Barta's bound for the Heisenberg model on an 18-site fragment of the honeycomb lattice

For 18 spins 1/2, H = Σ Sᵢ·Sⱼ over 19 bonds: 1–2, 2–5, 3–4, 3–6, 5–6, 5–8, 6–9, 7–8, 7–10, 8–11, 9–12, 10–13, 11–12, 11–14, 13–14, 13–16, 14–17, 15–16, 17–18. Bound the lowest energy E with total Sᶻ = 0, and the step from E to the lowest energy with Sᶻ = 1.

Bounds are rounded outwards (lower ones down, upper ones up) unless marked “about”. Errors and the step's range come from the printed bounds.

Rotating the sublattice {1,3,5,7,9,11,13,15,17} by π about z (Marshall) makes every exchange element −1/2, so E ≥ min Hψ/ψ for any ψ > 0 on the 48,620 configurations with 9 spins down. By Lieb–Mattis the ground state has spin (9 − 9)/2 = 0, so E is its energy. If a counts antiparallel bonds, ψ = 1 has Hψ/ψ = 4.75 − a. As a is at most 19 and averages 19×2×9×9/(18×17) = 171/17, −14.25 ≤ E ≤ −5.308.

Take ψ = tᵃ with t = 1.35. Exchanging an antiparallel bond's spins adds −½t^(the change in a) to the diagonal energy. The worst configuration at each a:
a | configurations | down spins of the worst | Hψ/ψ
19 | 2 | {1,3,5,7,9,11,13,15,17} | −4.75 − ½(4t⁻¹ + 2t⁻² + 8t⁻³ + 5t⁻⁴) ≥ −9.159
18 | 8 | {1,4,5,7,9,11,13,15,17} | −4.25 − ½(t + 4t⁻¹ + 3t⁻² + 6t⁻³ + 4t⁻⁴) ≥ −9.051
17 | 36 | {2,4,6,7,9,11,13,15,17} | −3.75 − ½(2 + 7t⁻¹ + 2t⁻² + 4t⁻³ + 2t⁻⁴) ≥ −9.006
16 | 180 | {1,4,5,6,7,12,13,15,17} | −3.25 − ½(t + 1 + 9t⁻¹ + 3t⁻² + 2t⁻³) ≥ −8.988
15 | 636 | {1,3,7,8,9,11,13,15,17} | −2.75 − ½(t⁴ + t + 1 + 6t⁻¹ + 2t⁻² + 3t⁻³ + t⁻⁴) ≥ −9.117
14 | 1676 | {2,3,5,7,9,13,14,15,17} | −2.25 − ½(t⁴ + 2t + 2 + 5t⁻¹ + 2t⁻² + 2t⁻³) ≥ −9.068
13 | 3584 | {2,4,5,6,10,12,14,15,17} | −1.75 − ½(t⁴ + 3t + 3 + 5t⁻¹ + t⁻²) ≥ −9.062
12 | 6080 | {2,3,7,8,9,11,14,15,17} | −1.25 − ½(t⁴ + 2t² + 3t + 5t⁻¹ + t⁻²) ≥ −8.885
11 | 8088 | {1,3,7,8,9,11,14,15,17} | −0.75 − ½(2t⁴ + t² + 4t + 3t⁻¹ + t⁻²) ≥ −9.069
10 | 8792 | {1,3,6,7,9,10,14,15,17} | −0.25 − ½(t⁴ + t³ + 2t² + 5t + 1) ≥ −8.839
9 | 8100 | {2,4,5,6,9,10,13,14,17} | 0.25 − ½(2t⁴ + t³ + 2t² + 3t + t⁻¹) ≥ −8.520
8 | 5900 | {1,3,6,7,9,10,13,14,17} | 0.75 − ½(2t⁴ + 2t³ + t² + 3t) ≥ −7.969
7 | 3396 | {1,2,3,4,10…14} | 1.25 − ½(t⁴ + 4t³ + 2t²) ≥ −7.155
6 | 1508 | {1,2,5,6,9,10,12,13,16} | 1.75 − ½(2t⁴ + 2t³ + t² + t) ≥ −5.619
5 | 512 | {3,4,6,9…14} | 2.25 − ½(2t⁴ + 2t³ + t²) ≥ −4.444
4 | 96 | {3,4,6,7,9,10,13,15,16} | 2.75 − ½(2t⁴ + t³ + t²) ≥ −2.713
3 | 26 | {1,2,5,7,8,10,13,15,16} | 3.25 − ½(3t⁴) ≥ −1.733
So E ≥ −9.159. Raising t worsens the row a = 15, and lowering it a = 19. Numerically, those values of a hold 20% and 4.4% of the true state's weight.

For comparison, H is the sum of the stars of 1, 2 and 3 bonds around {1,3,5,7,9,11,13,15,17}, with the minima −(1 + 2)/4, −(2 + 2)/4 and −(3 + 2)/4, so E ≥ −2×0.75 − 4×1 − 3×1.25 = −9.25.

The eigenvector certifies −8.23115 ≤ E ≤ −8.23114. Barta's and Rayleigh's bounds, each optimized, with parameters counted after symmetry and errors relative to that upper end:
  tᵃ (1 parameter): −9.124 (11%) and −7.591 (7.8%)
  a factor per bond (10 parameters, 0.2 s): −8.890 (8.0%) and −8.009 (2.7%)
  + pairs at distance 2 (23 parameters, 0.4 s): −8.792 (6.8%) and −8.102 (1.6%)
  + all pairs (72 parameters, 5 s): −8.461 (2.8%) and −8.214 (0.21%)
Rayleigh's best t is about 1.646, and at its unrounded value Barta's bound is about −14.9.

With 8 spins down, such functions give [−8.217, −7.85]. So by them alone the singlet–triplet gap lies between −8.217 + 8.214 = −0.003 and −7.85 + 8.461 = 0.611, which doesn't even show its sign. That sector's eigenvector certifies [−7.87916, −7.87915], and the two eigenvectors narrow the difference to [0.35198, 0.352].